Testing twelve moments of five fermion modes

The c are fermion operators, and n = c†c. Does any state have these means?
  (a) ⟨n₂⟩ = 0.25, ⟨n₃⟩ = 0.35, ⟨n₄⟩ = 0.4, ⟨n₅⟩ = 0.5, ⟨n₁n₅⟩ = 0.25, ⟨n₂n₃⟩ = 0.05, ⟨n₂n₄⟩ = 0, ⟨c†₂c₃⟩ = −0.1, ⟨n₃c†₁c₅⟩ = 0.05, ⟨n₃c†₂c₄⟩ = 0, ⟨c†₁c†₂c₅c₃⟩ = −0.2, ⟨c†₁c†₄c₅c₂⟩ = 0.1
  (b) ⟨n₂⟩ = 0.2, ⟨n₃⟩ = 0.3, ⟨n₄⟩ = 0.65, ⟨n₅⟩ = 0.3, ⟨n₁n₅⟩ = 0.05, ⟨n₂n₃⟩ = 0.05, ⟨n₂n₄⟩ = 0.05, ⟨c†₂c₃⟩ = −0.2, ⟨n₃c†₁c₅⟩ = 0, ⟨n₃c†₂c₄⟩ = 0.1, ⟨c†₁c†₂c₅c₃⟩ = −0.1, ⟨c†₁c†₄c₅c₂⟩ = 0
  (c) ⟨n₂⟩ = 0.44, ⟨n₃⟩ = 0.34, ⟨n₄⟩ = 0.36, ⟨n₅⟩ = 0.24, ⟨n₁n₅⟩ = 0.02, ⟨n₂n₃⟩ = 0.22, ⟨n₂n₄⟩ = 0.32, ⟨c†₂c₃⟩ = −0.18, ⟨n₃c†₁c₅⟩ = −0.24, ⟨n₃c†₂c₄⟩ = −0.08, ⟨c†₁c†₂c₅c₃⟩ = −0.12, ⟨c†₁c†₄c₅c₂⟩ = 0
  (d) ⟨n₂⟩ = 0.4, ⟨n₃⟩ = 0.76, ⟨n₄⟩ = 0.12, ⟨n₅⟩ = 0.82, ⟨n₁n₅⟩ = 0.56, ⟨n₂n₃⟩ = 0.2, ⟨n₂n₄⟩ = 0.08, ⟨c†₂c₃⟩ = 0.28, ⟨n₃c†₁c₅⟩ = 0.18, ⟨n₃c†₂c₄⟩ = −0.08, ⟨c†₁c†₂c₅c₃⟩ = −0.08, ⟨c†₁c†₄c₅c₂⟩ = −0.1

(a) For A = x₁·c†₁c₅ + x₂·c†₂c₄ + x₃·c†₃c₂ + x₄·n₃ with real x, every state has ⟨A†A⟩ = xᵀMx ≥ 0 (the G condition). Here Mᵢⱼ is the real part of ⟨Oᵢ†Oⱼ⟩, for the operators O in A. The given means are real, so the adjoint of each operator has the same mean:
  M₁₁ = ⟨n₅⟩ − ⟨n₁n₅⟩; M₁₂ = −⟨c†₁c†₄c₅c₂⟩; M₁₃ = −⟨c†₁c†₂c₅c₃⟩; M₁₄ = ⟨n₃c†₁c₅⟩
  M₂₂ = ⟨n₄⟩ − ⟨n₂n₄⟩; M₂₃ = 0; M₂₄ = ⟨n₃c†₂c₄⟩
  M₃₃ = ⟨n₂⟩ − ⟨n₂n₃⟩; M₃₄ = ⟨c†₂c₃⟩
  M₄₄ = ⟨n₃⟩
With the given numbers, M = [[0.25, −0.1, 0.2, 0.05], [−0.1, 0.4, 0, 0], [0.2, 0, 0.2, −0.1], [0.05, 0, −0.1, 0.35]]. No principal 2 × 2 minor is negative. Completing squares,
  20xᵀMx = (1/2)(−x₁ + 4x₂)² + (2x₁ + 2x₃ − x₄)² + (1/2)(x₁ + 6x₄)² − 12x₄².

The squared forms are independent, so a negative coefficient makes xᵀMx negative for some x, and no state has these means. For example, A = −n₃ + 2c†₁c₅ − 2c†₃c₂ demands 4⟨n₂⟩ + ⟨n₃⟩ + 4⟨n₅⟩ + 4⟨c†₂c₃⟩ − 4⟨n₁n₅⟩ − 4⟨n₂n₃⟩ − 4⟨n₃c†₁c₅⟩ + 8⟨c†₁c†₂c₅c₃⟩ ≥ 0, but 4·0.25 + 0.35 + 4·0.5 + 4·(−0.1) − 4·0.25 − 4·0.05 − 4·0.05 + 8·(−0.2) = −0.05.

(b) With the given numbers, M = [[0.25, 0, 0.1, 0], [0, 0.6, 0, 0.1], [0.1, 0, 0.15, −0.2], [0, 0.1, −0.2, 0.3]]. Completing squares,
  20xᵀMx = (1/5)(5x₁ + 2x₃)² + (1/3)(6x₂ + x₄)² + (1/55)(11x₃ − 20x₄)² − (53/33)x₄².

No state has these means: A = −n₃ + c†₁c₅ − 2c†₃c₂ demands 4⟨n₂⟩ + ⟨n₃⟩ + ⟨n₅⟩ + 4⟨c†₂c₃⟩ − ⟨n₁n₅⟩ − 4⟨n₂n₃⟩ − 2⟨n₃c†₁c₅⟩ + 4⟨c†₁c†₂c₅c₃⟩ ≥ 0, but 4·0.2 + 0.3 + 0.3 + 4·(−0.2) − 0.05 − 4·0.05 + 4·(−0.1) = −0.05.

(c) With the given numbers, M = [[0.22, 0, 0.12, −0.24], [0, 0.04, 0, −0.08], [0.12, 0, 0.22, −0.18], [−0.24, −0.08, −0.18, 0.34]]. Completing squares,
  50xᵀMx = 2(x₂ − 2x₄)² + (−4x₁ − 3x₃ + 3x₄)² + 2(−3x₁ + x₃)² − 23x₁².

No state has these means: A = n₃ + c†₁c₅ + c†₂c₄ demands ⟨n₃⟩ + ⟨n₄⟩ + ⟨n₅⟩ − ⟨n₁n₅⟩ − ⟨n₂n₄⟩ + 2⟨n₃c†₁c₅⟩ + 2⟨n₃c†₂c₄⟩ − 2⟨c†₁c†₄c₅c₂⟩ ≥ 0, but 0.34 + 0.36 + 0.24 − 0.02 − 0.32 + 2·(−0.24) + 2·(−0.08) = −0.04.

(d) With the given numbers, M = [[0.26, 0.1, 0.08, 0.18], [0.1, 0.04, 0, −0.08], [0.08, 0, 0.2, 0.28], [0.18, −0.08, 0.28, 0.76]]. Completing squares,
  50xᵀMx = (1/2)(5x₁ + 2x₂ − 4x₄)² + (1/2)(x₁ + 8x₃ + 38x₄)² − (2/11)(11x₃ + 69x₄)² + (1910/11)x₄².

No state has these means: A = −n₃ + c†₁c₅ − 3c†₂c₄ demands ⟨n₃⟩ + 9⟨n₄⟩ + ⟨n₅⟩ − ⟨n₁n₅⟩ − 9⟨n₂n₄⟩ − 2⟨n₃c†₁c₅⟩ + 6⟨n₃c†₂c₄⟩ + 6⟨c†₁c†₄c₅c₂⟩ ≥ 0, but 0.76 + 9·0.12 + 0.82 − 0.56 − 9·0.08 − 2·0.18 + 6·(−0.08) + 6·(−0.1) = −0.06.